Enclosing the natural occupation numbers of isocyanic acid

Isocyanic acid, CHNO, has the SMILES N=C=O, whose order numbers its heavy atoms. It is held planar, with these (y, z) in Å: N1 (−0.25, −0.73), C2 (−0.11, 0.48), O3 (−0.14, 1.65), H on N1 (0.51, −1.40). Ĥ is the Coulomb Hamiltonian of 8 electrons (14 more are frozen) in 8 orbitals: 1a″² 8a′² 9a′² 2a″² of Hartree–Fock (RHF) in cc-pVDZ, and the span of their 4 most occupied MP2 natural virtuals. Its rounded integrals define a finite-basis problem, not the continuum one. Energies are in mEh, with totals counted from E(RHF) = −167.777 Eh. The Fock levels are 1a″ −649 (49% on O3), 8a′ −638 (45% on O3), 9a′ −478 (64% on N1), 2a″ −445 (62% on N1), 10a′ 330 (60% on C2), 3a″ 356 (57% on C2), 11a′ 1125 and 4a″ 1244. Percentages are uncertified weights of orbitals on atoms and, below, of vectors in excitations i → a of the RHF determinant (only the largest are listed).

ψ is the lowest of 900 ¹A′ states (in Cs), and n₁ ≥ … ≥ n₈ are the eigenvalues of its spin-summed one-electron density matrix. Given sharp floors L under its energy and β under the next level, bound them from the energies E and occupations of trial states φ: configuration interaction truncated by excitation rank. Bounds are rounded outwards. Widths are taken from the printed bounds; other table entries, intermediate steps and diagnostics use unrounded values.

As an exception, sums of occupations come from their rounded bounds. The margin (±) from Weyl's inequality is rounded up.

The second ¹A′ level (47% 9a′ → 10a′), rounded down, is β = 298. A verified Cholesky factorization of Ĥ − β plus a rank-one term proves that only ψ lies below it (this step needs the whole matrix, and is not timed below). A converged Temple bound gives L ≈ −112.5924. By Eckart, the angle between φ and ψ has sin²θ ≤ (E − L)/(β − L). Half of any orbital's occupation is a probability, sin²α, and no measurement separates two states by more than their angle, so α moves by at most θ. By min–max this holds for each n_k.

CISD lies 6.9917 above L, so θ ≤ arcsin √(6.9917/410.592) ≈ 0.1309. Its n₅ = 0.0479 has α = 0.1553, so ψ's lies between 2 sin²(0.1553 − θ) and 2 sin²(0.1553 + θ), in [0.001, 0.160]. Its n₄ = 1.9631 has α = 1.4346, so ψ's lies between 2 sin²(1.4346 − θ) and 2 sin²(1.4346 + θ), in [1.860, 2]. Weyl's inequality with the trace distance gives only n₅ = 0.0479 ± 0.261, which does not even prove it positive. The last column divides by the uncertified true n₅ = 0.0597.
φ | dimension | ms to find φ | E − L | θ ≤ | true θ (uncertified) | n₄ of φ | of ψ | n₅ of φ | of ψ | width/n₅
RHF | 1 | <0.1 | 113 | 0.552 | 0.26 | 2 | [1.451, 2] | 0 | [0, 0.549] | 9.2
CISD | 81 | 0.5 | 6.99 | 0.131 | 0.055 | 1.9631 | [1.860, 2] | 0.0479 | [0.001, 0.160] | 2.7
CISDT | 289 | 4 | 3.69 | 0.0950 | 0.035 | 1.9583 | [1.887, 1.996] | 0.0548 | [0.010, 0.134] | 2.1
CISDTQ | 611 | 24 | 0.0720 | 0.0133 | 0.0039 | 1.9546 | [1.946, 1.963] | 0.0595 | [0.050, 0.069] | 0.32
CISDTQ5 | 819 | 51 | 0.0348 | 0.00921 | 0.0026 | 1.9545 | [1.948, 1.960] | 0.0596 | [0.053, 0.067] | 0.23
CISDTQ56 | 891 | 66 | 0.000215 | 0.000724 | 0.00018 | 1.9544 | [1.95400, 1.95488] | 0.0597 | [0.05920, 0.06019] | 0.017

With CISDTQ56's θ ≤ 0.000724:
occupation | φ's natural orbital | in φ | α | in ψ
n₁ | 99% 1a″ | 1.97735 | 1.46417 | [1.97703, 1.97766]
n₂ | 93% 8a′ | 1.97487 | 1.45846 | [1.97454, 1.97519]
n₃ | 93% 9a′ | 1.95654 | 1.42284 | [1.95611, 1.95696]
n₄ | 99% 2a″ | 1.95444 | 1.41929 | [1.95400, 1.95488]
n₅ | 100% 3a″ | 0.05969 | 0.17363 | [0.05920, 0.06019]
n₆ | 100% 10a′ | 0.05828 | 0.17154 | [0.05779, 0.05877]
n₇ | 100% 11a′ | 0.00978 | 0.07000 | [0.00958, 0.00999]
n₈ | 100% 4a″ | 0.00905 | 0.06733 | [0.00885, 0.00925]

The weak occupations, from n₅ on, add up to [0.1354, 0.1382], while 8 less the others gives [0.1353, 0.1384]. Between 0.02 and 1.98, a common rule for choosing active orbitals, lie n₁ to n₆, and provably no others. Lowering L by 0.1 would widen n₅ to [0.049, 0.071], by 1 to [0.030, 0.098] and by 10 to [0.0007, 0.2082].

Varying N1–C2 (moving its two sides rigidly), with new orbitals, CISDTQ56 gives:
N1–C2 | E − L | β − L | θ ≤ | n₄ of φ | of ψ | n₅ of φ | of ψ
1.10 Å | 0.000159 | 462 | 0.000587 | 1.9601 (9a′) | [1.95972, 1.96038] | 0.0519 (10a′) | [0.05156, 0.05232]
1.22 Å | 0.000215 | 411 | 0.000724 | 1.9544 (2a″) | [1.95400, 1.95488] | 0.0597 (3a″) | [0.05920, 0.06019]
1.40 Å | 0.000315 | 350 | 0.000949 | 1.9471 (2a″) | [1.9464, 1.9478] | 0.0711 (3a″) | [0.0704, 0.0719]
1.60 Å | 0.000448 | 321 | 0.00119 | 1.9502 (2a″) | [1.9494, 1.9510] | 0.0704 (3a″) | [0.0695, 0.0714]
2.00 Å | 0.000307 | 379 | 0.000901 | 1.9541 (1a″) | [1.9536, 1.9547] | 0.0521 (3a″) | [0.0515, 0.0528]

So n₅ rises at each step up to 1.40 Å.